NH⁶⁺ at a bond length of 0.14: a two-sided bound from Temple's inequality, with a James–Coolidge function

Electrons 1 and 2 move around two fixed nuclei on the z axis: A, of charge 7, at z = −0.07, and B, of charge 1, at z = 0.07. Electron 1's distances from them are a₁ and b₁, electron 2's are a₂ and b₂, u is the distance between the electrons, and ∇ acts on the coordinates of both. E is the ground-state energy. In atomic units, without the constant Coulomb energy between A and B,
  H = −∇²/2 + V, with V = −7/a₁ − 7/a₂ − 1/b₁ − 1/b₂ + 1/u.
The task is to bound E from both sides, without a basis set. Proved bounds are rounded outwards at each step, starting from unrounded values, and the window comes from the printed bounds.

Use the prolate spheroidal coordinates λ₁ = (a₁ + b₁)/0.14 and μ₁ = (a₁ − b₁)/0.14, let p₁ = λ₁² − μ₁², and likewise for electron 2, so that V = 1/u − 800λ₁/(7p₁) − 800λ₂/(7p₂) + 600μ₁/(7p₁) + 600μ₂/(7p₂). The ground state is unique and positive, so it is a function of λ₁, μ₁, λ₂, μ₂ and u that is symmetric in 1 and 2. With Δ = ∇²,
  |∇λ₁|² = 10000(λ₁² − 1)/(49p₁), |∇μ₁|² = 10000(1 − μ₁²)/(49p₁), |∇u|² = 2, Δλ₁ = 20000λ₁/(49p₁), Δμ₁ = −20000μ₁/(49p₁), Δu = 4/u,
  ∇λ₁·∇u = (λ₁(p₁ − λ₂² − μ₂² + 10000u²/49) + 2λ₂μ₁μ₂)/(2up₁),
  ∇μ₁·∇u = −(μ₁(−p₁ − λ₂² − μ₂² + 10000u²/49) + 2λ₁λ₂μ₂)/(2up₁),
and likewise with 1 and 2 exchanged. The other products of gradients are 0.

Let E₁ be the next level among states of this form. On these states (H − E)(H − E₁) ≥ 0, as no level lies between. For a trial state with mean ⟨H⟩ < E₁ and variance σ² = ⟨H²⟩ − ⟨H⟩², that gives
  ⟨H⟩ − σ²/(E₁ − ⟨H⟩) ≤ E ≤ ⟨H⟩ (Temple's inequality).
E₁ may be replaced by a proved lower bound that is still above ⟨H⟩, but not by a variational estimate, which is too high. So first bound E₁ from below.

Leaving out the repulsion can only lower each level, and leaves sums of two orbital energies. The two orbitals have opposite angular momenta about the axis, and a larger angular momentum costs more. The lowest such state of this form is 1σ², and every other is at least as high as 1σ2σ or 1π².

To bound the orbital energies from below, let T = (k² − ∇²)/2 for one electron, and let −U be its attraction to the nuclei. By the Birman–Schwinger principle, it has as many levels below −k²/2 as kT⁻¹U has eigenvalues above k. For one nucleus of charge Z, that operator's eigenvalues are Z/n, and its eigenfunctions are the Sturmians of shell n, which are hydrogen-like orbitals that all have the exponent k. Keep the shells n ≤ N on each nucleus, and raise its other eigenvalues to Z/(N + 1). The result is the constant 8/(N + 1) plus an operator of finite rank, whose eigenvalues come from the Sturmians' overlaps, such as (1 + kR) exp(−kR) for two 1s Sturmians a distance R apart. Solving for k, separately for each parity in x and y, gives these lower bounds:
  orbital | N = 1 | N = 2 | N = 3
  1σ | −30.16 | −29.97 | −29.91
  2σ | −8.39 | −8.17 | −8.15
  1π | −8.01 | −7.95 | −7.95
Those for N = 3 were verified in interval arithmetic. They give −38.06 for 1σ2σ and −15.90 for 1π², which proves E₁ ≥ −38.06.

Now take ψ = P exp(−S), with P a polynomial and S = α(λ₁ + λ₂) + β(μ₁ + μ₂). Then
  Hψ = (WP + ∇S·∇P − ΔP/2) exp(−S), with W = V + ΔS/2 − |∇S|²/2.
If every term of P has a factor 1 + u/2 or u², the pole 1/u cancels. The variance is the mean square of Hψ/ψ − ⟨H⟩, the deviation of the local energy. The tables of regions show where that is large, but do not steer the search. Each round screens the unused terms in a fixed list of 46, with rough integrals and exponents. It shortlists the three that look best and, at random, up to three that look poorer, optimizes these more accurately, and keeps whichever gives the least σ². From round 4 on, it also keeps the runner-up, not counting near-ties, if that cuts σ² by a further 12% or so. For each state that is kept, P is optimized again after S is rounded. These rounds are only computed, and the last state is then treated rigorously.

Start with S = 0.53(λ₁ + λ₂) + 0.44(μ₁ + μ₂) and P = 1 + u/2.
Then ⟨H⟩ ≈ −55.16 and σ² ≈ 5.3. Temple's correction is about 5.3/17 ≈ 0.31.

Round 1. Of five regions, which may overlap, these have the largest shares of the variance:
  region | probability | share of σ² | mean deviation there
  u < 0.2 | 25% | 43% | −0.9
  an electron within 0.05 of a nucleus | 9% | 43% | −1
  μ₁μ₂ > 0.4 | 16% | 24% | −1.4
With the parameters that minimize σ² for each shortlisted term:
  term | its coefficient | ⟨H⟩ | σ²
  u³(μ₁ + μ₂) | 0.11 | −55.16 | 5.06
  u³(λ₁ + λ₂) | −0.015 | −55.16 | 5.05
  (1 + u/2)(λ₁μ₂² + λ₂μ₁²) | 0.0038 | −55.17 | 3.11
  (1 + u/2)(λ₁μ₁² + λ₂μ₂²) | 0.011 | −55.16 | 3.21
  u³(μ₁² + μ₂²) | 0.076 | −55.16 | 5.05
  (1 + u/2)(μ₁² + μ₂²) | 0.017 | −55.17 | 2.48
Keep (1 + u/2)(μ₁² + μ₂²). Rounded, S = 0.528(λ₁ + λ₂) + 0.425(μ₁ + μ₂) and P = (1 + u/2)(1 + 0.017(μ₁² + μ₂²)).
Then ⟨H⟩ ≈ −55.17 and σ² ≈ 2.5. Temple's correction is about 2.5/17 ≈ 0.15.

Round 2. Of five regions, which may overlap, these have the largest shares of the variance:
  region | probability | share of σ² | mean deviation there
  u < 0.2 | 25% | 43% | −1.2
  an electron within 0.05 of a nucleus | 9% | 13% | −0.1
  μ₁μ₂ > 0.4 | 16% | 21% | −1.0
With the parameters that minimize σ² for each shortlisted term:
  term | its coefficient | ⟨H⟩ | σ²
  u² | −0.39 | −55.184 | 0.779
  u³ | −0.37 | −55.178 | 1.74
  (1 + u/2)(λ₁³ + λ₂³) | no gain (meaning under about 1%)
  u²(λ₁ + λ₂) | −0.027 | −55.177 | 1.73
  (1 + u/2)(λ₁μ₂ + λ₂μ₁) | −0.0018 | −55.170 | 2.41
  (1 + u/2)(μ₁³ + μ₂³) | 0.0026 | −55.169 | 2.42
Keep u². Rounded, S = 0.523(λ₁ + λ₂) + 0.423(μ₁ + μ₂) and P = (1 + u/2)(1 + 0.018(μ₁² + μ₂²)) − 0.4u².
Then ⟨H⟩ ≈ −55.183 and σ² ≈ 0.79. Temple's correction is about 0.79/17 ≈ 0.046.

Round 3. Of five regions, which may overlap, these have the largest shares of the variance:
  region | probability | share of σ² | mean deviation there
  u < 0.2 | 26% | 37% | −0.1
  an electron within 0.05 of a nucleus | 9% | 20% | −0.3
  μ₁μ₂ > 0.4 | 16% | 18% | within ±0.05
With the parameters that minimize σ² for each shortlisted term:
  term | its coefficient | ⟨H⟩ | σ²
  (1 + u/2)(λ₁² + λ₂²) | 0.0013 | −55.189 | 0.620
  u³ | 0.36 | −55.187 | 0.570
  (1 + u/2)(λ₁³ + λ₂³) | 0.00012 | −55.188 | 0.611
  (1 + u/2)(μ₁ + μ₂) | no gain
Keep u³. Rounded, S = 0.523(λ₁ + λ₂) + 0.423(μ₁ + μ₂) and P = (1 + u/2)(1 + 0.018(μ₁² + μ₂²)) − 0.6u² + 0.4u³.
Then ⟨H⟩ ≈ −55.187 and σ² ≈ 0.59. Temple's correction is about 0.59/17 ≈ 0.035.

Round 4. Of five regions, which may overlap, these have the largest shares of the variance:
  region | probability | share of σ² | mean deviation there
  u < 0.2 | 26% | 38% | 0.2
  an electron within 0.05 of a nucleus | 9% | 25% | −0.3
  μ₁μ₂ > 0.4 | 16% | 21% | within ±0.05
With the parameters that minimize σ² for each shortlisted term:
  term | its coefficient | ⟨H⟩ | σ²
  (1 + u/2)(λ₁² + λ₂²) | 0.00097 | −55.189 | 0.497
  (1 + u/2)(μ₁³ + μ₂³) | 0.0020 | −55.187 | 0.523
  u³(μ₁²μ₂ + μ₁μ₂²) | no gain
One more, within 2% of the best, is left out of the table.
Keep (1 + u/2)(λ₁² + λ₂²). Rounded, S = 0.526(λ₁ + λ₂) + 0.423(μ₁ + μ₂) and P = (1 + u/2)(1 + 0.018(μ₁² + μ₂²) + 0.001(λ₁² + λ₂²)) − 0.6u² + 0.3u³.
Then ⟨H⟩ ≈ −55.190 and σ² ≈ 0.50. Temple's correction is about 0.50/17 ≈ 0.029.

Round 5. Of five regions, which may overlap, these have the largest shares of the variance:
  region | probability | share of σ² | mean deviation there
  u < 0.2 | 26% | 43% | 0.1
  an electron within 0.05 of a nucleus | 9% | 27% | −0.2
  μ₁μ₂ > 0.4 | 16% | 23% | 0.1
With the parameters that minimize σ² for each shortlisted term:
  term | its coefficient | ⟨H⟩ | σ²
  (1 + u/2)(λ₁²λ₂ + λ₁λ₂²) | −0.00010 | −55.191 | 0.410
  (1 + u/2)(λ₁μ₁ + λ₂μ₂) | 0.0032 | −55.191 | 0.449
  u³(μ₁³ + μ₂³) | 0.014 | −55.189 | 0.489
  u²(λ₁²μ₂ + λ₂²μ₁) | no gain
  λ₁λ₂(1 + u/2) | −0.0013 | −55.190 | 0.430
Keep (1 + u/2)(λ₁²λ₂ + λ₁λ₂²). Rounded, S = 0.524(λ₁ + λ₂) + 0.423(μ₁ + μ₂) and P = (1 + u/2)(1 + 0.019(μ₁² + μ₂²) + 0.0013(λ₁² + λ₂²) − 0.0001(λ₁²λ₂ + λ₁λ₂²)) − 0.7u² + 0.4u³.
Then ⟨H⟩ ≈ −55.190 and σ² ≈ 0.42. Temple's correction is about 0.42/17 ≈ 0.025.

Round 6. With the parameters that minimize σ² for each shortlisted term:
  term | its coefficient | ⟨H⟩ | σ²
  (1 + u/2)(λ₁²μ₁ + λ₂²μ₂) | 0.00051 | −55.192 | 0.379
  μ₁μ₂u² | no gain
  (1 + u/2)(λ₁μ₁ + λ₂μ₂) | 0.0032 | −55.192 | 0.361
  u²(μ₁²μ₂ + μ₁μ₂²) | no gain
One more, within 2% of the best, is left out of the table.
Keep (1 + u/2)(λ₁μ₁ + λ₂μ₂). Rounded, S = 0.523(λ₁ + λ₂) + 0.425(μ₁ + μ₂) and P = (1 + u/2)(1 + 0.019(μ₁² + μ₂²) + 0.0013(λ₁² + λ₂²) − 0.0001(λ₁²λ₂ + λ₁λ₂²) + 0.003(λ₁μ₁ + λ₂μ₂)) − 0.7u² + 0.4u³.
Then ⟨H⟩ ≈ −55.192 and σ² ≈ 0.37. Temple's correction is about 0.37/17 ≈ 0.022.

Round 7. Of five regions, which may overlap, these have the largest shares of the variance:
  region | probability | share of σ² | mean deviation there
  u < 0.2 | 26% | 46% | 0.1
  an electron within 0.05 of a nucleus | 9% | 34% | −0.1
  μ₁μ₂ > 0.4 | 16% | 24% | 0.1
With the parameters that minimize σ² for each shortlisted term:
  term | its coefficient | ⟨H⟩ | σ²
  u²(μ₁³ + μ₂³) | 0.017 | −55.192 | 0.329
  (1 + u/2)(μ₁³ + μ₂³) | 0.0027 | −55.192 | 0.298
  u³(λ₁μ₂ + λ₂μ₁) | no gain
  (1 + u/2)(λ₁μ₂² + λ₂μ₁²) | no gain
  u³(λ₁μ₁ + λ₂μ₂) | no gain
  u⁴ | −0.31 | −55.192 | 0.336
Keep (1 + u/2)(μ₁³ + μ₂³). Rounded, S = 0.523(λ₁ + λ₂) + 0.428(μ₁ + μ₂) and P = (1 + u/2)(1 + 0.02(μ₁² + μ₂²) + 0.0013(λ₁² + λ₂²) − 0.0001(λ₁²λ₂ + λ₁λ₂²) + 0.004(λ₁μ₁ + λ₂μ₂) + 0.003(μ₁³ + μ₂³)) − 0.67u² + 0.4u³.
Then ⟨H⟩ ≈ −55.192 and σ² ≈ 0.30. Temple's correction is about 0.30/17 ≈ 0.018.

Round 8. With the parameters that minimize σ² for each shortlisted term:
  term | its coefficient | ⟨H⟩ | σ²
  u⁴ | −0.30 | −55.192 | 0.274
  (1 + u/2)(μ₁ + μ₂) | 0.028 | −55.192 | 0.290
Two more, within 2% of the best, are left out of the table.
Keep u⁴. Rounded, S = 0.522(λ₁ + λ₂) + 0.427(μ₁ + μ₂) and P = (1 + u/2)(1 + 0.02(μ₁² + μ₂²) + 0.001(λ₁² + λ₂²) − 0.0001(λ₁²λ₂ + λ₁λ₂²) + 0.0037(λ₁μ₁ + λ₂μ₂) + 0.0023(μ₁³ + μ₂³)) − 0.8u² + 0.8u³ − 0.3u⁴.
Then ⟨H⟩ ≈ −55.192 and σ² ≈ 0.28. Temple's correction is about 0.28/17 ≈ 0.016.

Round 9. Of five regions, which may overlap, these have the largest shares of the variance:
  region | probability | share of σ² | mean deviation there
  u < 0.2 | 26% | 47% | 0.2
  an electron within 0.05 of a nucleus | 9% | 32% | within ±0.05
  μ₁μ₂ > 0.4 | 16% | 31% | 0.1
With the parameters that minimize σ² for each shortlisted term:
  term | its coefficient | ⟨H⟩ | σ²
  μ₁μ₂u³ | no gain
  u²(λ₁ + λ₂) | 0.023 | −55.192 | 0.247
  λ₁λ₂u² | 0.0051 | −55.193 | 0.222
  u³(λ₁ + λ₂) | 0.030 | −55.192 | 0.253
Keep λ₁λ₂u². Rounded, S = 0.522(λ₁ + λ₂) + 0.428(μ₁ + μ₂) and P = (1 + u/2)(1 + 0.02(μ₁² + μ₂²) + 0.0014(λ₁² + λ₂²) − 0.0002(λ₁²λ₂ + λ₁λ₂²) + 0.004(λ₁μ₁ + λ₂μ₂) + 0.003(μ₁³ + μ₂³)) − 0.8u² + 0.8u³ − 0.5u⁴ + 0.005λ₁λ₂u².
Then ⟨H⟩ ≈ −55.193 and σ² ≈ 0.23. Temple's correction is about 0.23/17 ≈ 0.014.

Round 10. With the parameters that minimize σ² for each shortlisted term:
  term | its coefficient | ⟨H⟩ | σ²
  u²(λ₁μ₁ + λ₂μ₂) | no gain
  u²(μ₁² + μ₂²) | −0.013 | −55.193 | 0.212
  (1 + u/2)(λ₁λ₂μ₁ + λ₁λ₂μ₂) | −0.00054 | −55.193 | 0.193
  (1 + u/2)(λ₁μ₂ + λ₂μ₁) | −0.00056 | −55.193 | 0.213
Keep (1 + u/2)(λ₁λ₂μ₁ + λ₁λ₂μ₂). Rounded, S = 0.522(λ₁ + λ₂) + 0.428(μ₁ + μ₂) and P = (1 + u/2)(1 + 0.02(μ₁² + μ₂²) + 0.0014(λ₁² + λ₂²) − 0.00023(λ₁²λ₂ + λ₁λ₂²) + 0.006(λ₁μ₁ + λ₂μ₂) + 0.003(μ₁³ + μ₂³) − 0.00055(λ₁λ₂μ₁ + λ₁λ₂μ₂)) − 0.8u² + 0.8u³ − 0.5u⁴ + 0.0054λ₁λ₂u².
Then ⟨H⟩ ≈ −55.193 and σ² ≈ 0.20. Temple's correction is about 0.20/17 ≈ 0.012.
One more round still finds a gain, but only 10 rounds were planned, so stop here.

For the last state kept, Neumann's expansion of 1/u reduces the integrals to one dimension, where they were enclosed in interval arithmetic. One term of (Hψ)² has a factor 1/u², which that expansion can't treat. It is the square of a vector's component along the line between the electrons, and where they are close it was bounded by the whole vector's square, which adds a little to the variance. The result is ⟨H⟩ ≈ −55.19286 and σ² ≤ 0.203. Temple's correction is at most 0.203/17.1 ≤ 0.0119, which proves −55.2048 ≤ E ≤ −55.1928, a window of 0.012.